Bazley's projection for a perturbed oscillator on the line

(a) A particle on the line has H = −d²/dx² + V with V = V₀ + P, V₀ = x² and P = 1/(2(x⁴ + 4)) (ħ²/2m = 1). E₀ is its lowest energy. Bound E₀ from below using only matrix elements of 1/P.
(b) As in (a), with P = 6/(x⁴ + 4).

Bounds are rounded outwards (lower ones down, upper ones up). Gaps and percentages come from the rounded numbers as printed.

(a) The ground state has no node, so work among even states. By symmetry all formulas are written for x > 0.

With V₀ alone the levels are eₙ = 4n + 1, so E₀ ≥ 1. As P > 0, Cauchy–Schwarz gives P ≥ Σ|φᵢ⟩(M⁻¹)ᵢⱼ⟨φⱼ| over the first few eigenfunctions, with Mᵢⱼ = (φᵢ, φⱼ/P). This leaves all other levels unmoved. Here 1/P = 2x⁴ + 8. In units of ‖φ₀‖², integrals are averages over e^(−x²), with ⟨xⁿ⁺²⟩/⟨xⁿ⟩ = (n + 1)/2.

Start with φ₀ = e^(−x²/2):
  M₀₀ = ⟨8 + 2x⁴⟩ = 8 + 3/2 = 19/2
The lowest level moves to 1 + 2/19, which is under e₁ = 5 and so bounds E₀.

Add φ₁ = (1 − 2x²)e^(−x²/2), of energy 5 and squared norm 2:
  M₀₁ = ⟨8 − 16x² + 2x⁴ − 4x⁶⟩ = 8 − 8 + 3/2 − 15/2 = −6
  M₁₁ = ⟨8 − 32x² + 34x⁴ − 8x⁶ + 8x⁸⟩ = 8 − 16 + 51/2 − 15 + 105/2 = 55
On this span the operator is diag(e) + M⁻¹diag(‖φ‖²) = [[1083/973, 24/973], [12/973, 4903/973]]. Its characteristic equation 973E² − 5986E + 5457 = 0 has no root below 1.11297, which is under e₂ = 9 and so bounds E₀.

Upper bound. Take ψ = (4 + 3x² + x⁴ + 3x⁶/4)φ with φ = e^(−5x²/4), where the prefactor cancels the denominator of P. Averaging over the normalized φ², ⟨xⁿ⁺²⟩/⟨xⁿ⟩ = (n + 1)/5, so ⟨x²⟩ = 1/5, ⟨x⁴⟩ = 3/25, ⟨x⁶⟩ = 3/25, ⟨x⁸⟩ = 21/125, ⟨x¹⁰⟩ = 189/625, ⟨x¹²⟩ = 2079/3125 and ⟨x¹⁴⟩ = 27027/15625. Then
  norm = ⟨9x¹²/16 + 3x¹⁰/2 + 11x⁸/2 + 12x⁶ + 17x⁴ + 24x² + 16⟩ = 18711/50000 + 567/1250 + 231/250 + 36/25 + 51/25 + 24/5 + 16 = 1301591/50000
  kinetic = ⟨225x¹⁴/64 − 15x¹²/2 + 137x¹⁰/8 + x⁸ − 15x⁶/4 + 28x⁴ + 16x²⟩ = 243243/40000 − 6237/1250 + 25893/5000 + 21/125 − 9/20 + 84/25 + 16/5 = 501923/40000
  potential = ⟨9x¹⁴/16 + 3x¹²/2 + 11x¹⁰/2 + 393x⁸/32 + 71x⁶/4 + 205x⁴/8 + 19x² + 2⟩ = 243243/250000 + 6237/6250 + 2079/1250 + 8253/4000 + 213/100 + 123/40 + 19/5 + 2 = 8351171/500000
and E₀ ≤ (501923/40000 + 8351171/500000)/(1301591/50000) < 1.12365.

So 1.11297 ≤ E₀ ≤ 1.12365, a gap of 9.4% of the shift that P causes (0.114). Numerically (uncertified) E₀ ≈ 1.113549. On the same scale the lower bounds 1.00000, 1.10526 and 1.11297 miss it by 100%, 7.3% and 0.51%, and the upper by 8.9%.

(b) With V₀ alone the levels are eₙ = 4n + 1, so E₀ ≥ 1. Here 1/P = x⁴/6 + 2/3.

Start with φ₀ = e^(−x²/2):
  M₀₀ = ⟨2/3 + x⁴/6⟩ = 2/3 + 1/8 = 19/24
The lowest level moves to 1 + 24/19 = 43/19, which is under e₁ = 5 and so bounds E₀.

Add φ₁ = (1 − 2x²)e^(−x²/2), of energy 5 and squared norm 2:
  M₀₁ = ⟨2/3 − 4x²/3 + x⁴/6 − x⁶/3⟩ = 2/3 − 2/3 + 1/8 − 5/8 = −1/2
  M₁₁ = ⟨2/3 − 8x²/3 + 17x⁴/6 − 2x⁶/3 + 2x⁸/3⟩ = 2/3 − 4/3 + 17/8 − 5/4 + 35/8 = 55/12
On this span the operator is diag(e) + M⁻¹diag(‖φ‖²) = [[2293/973, 288/973], [144/973, 5321/973]]. Its characteristic equation 973E² − 7614E + 12497 = 0 has no root below 2.3426, which is under e₂ = 9 and so bounds E₀.

Upper bound. Take ψ = (4 + 2x² + x⁴ + x⁶/2)φ with φ = e^(−x²), where the prefactor cancels the denominator of P. Averaging over the normalized φ², ⟨xⁿ⁺²⟩/⟨xⁿ⟩ = (n + 1)/4, so ⟨x²⟩ = 1/4, ⟨x⁴⟩ = 3/16, ⟨x⁶⟩ = 15/64, ⟨x⁸⟩ = 105/256, ⟨x¹⁰⟩ = 945/1024, ⟨x¹²⟩ = 10395/4096 and ⟨x¹⁴⟩ = 135135/16384. Then
  norm = ⟨x¹²/4 + x¹⁰ + 3x⁸ + 8x⁶ + 12x⁴ + 16x² + 16⟩ = 10395/16384 + 945/1024 + 315/256 + 15/8 + 9/4 + 4 + 16 = 440939/16384
  kinetic = ⟨x¹⁴ − 2x¹² + x¹⁰ + 8x⁸ − 8x⁶ + 16x²⟩ = 135135/16384 − 10395/2048 + 945/1024 + 105/32 − 15/8 + 4 = 155671/16384
  potential = ⟨x¹⁴/4 + x¹² + 3x¹⁰ + 19x⁸/2 + 18x⁶ + 28x⁴ + 40x² + 24⟩ = 135135/65536 + 10395/4096 + 2835/1024 + 1995/512 + 135/32 + 21/4 + 10 + 24 = 3587023/65536
and E₀ ≤ (155671/16384 + 3587023/65536)/(440939/16384) < 2.3868.

So 2.3426 ≤ E₀ ≤ 2.3868, a gap of 3.3% of the shift that P causes (1.35). Numerically (uncertified) E₀ ≈ 2.34689. On the same scale the lower bounds 1.0000, 2.2631 and 2.3426 miss it by 100%, 6.2% and 0.32%, and the upper by 3.0%.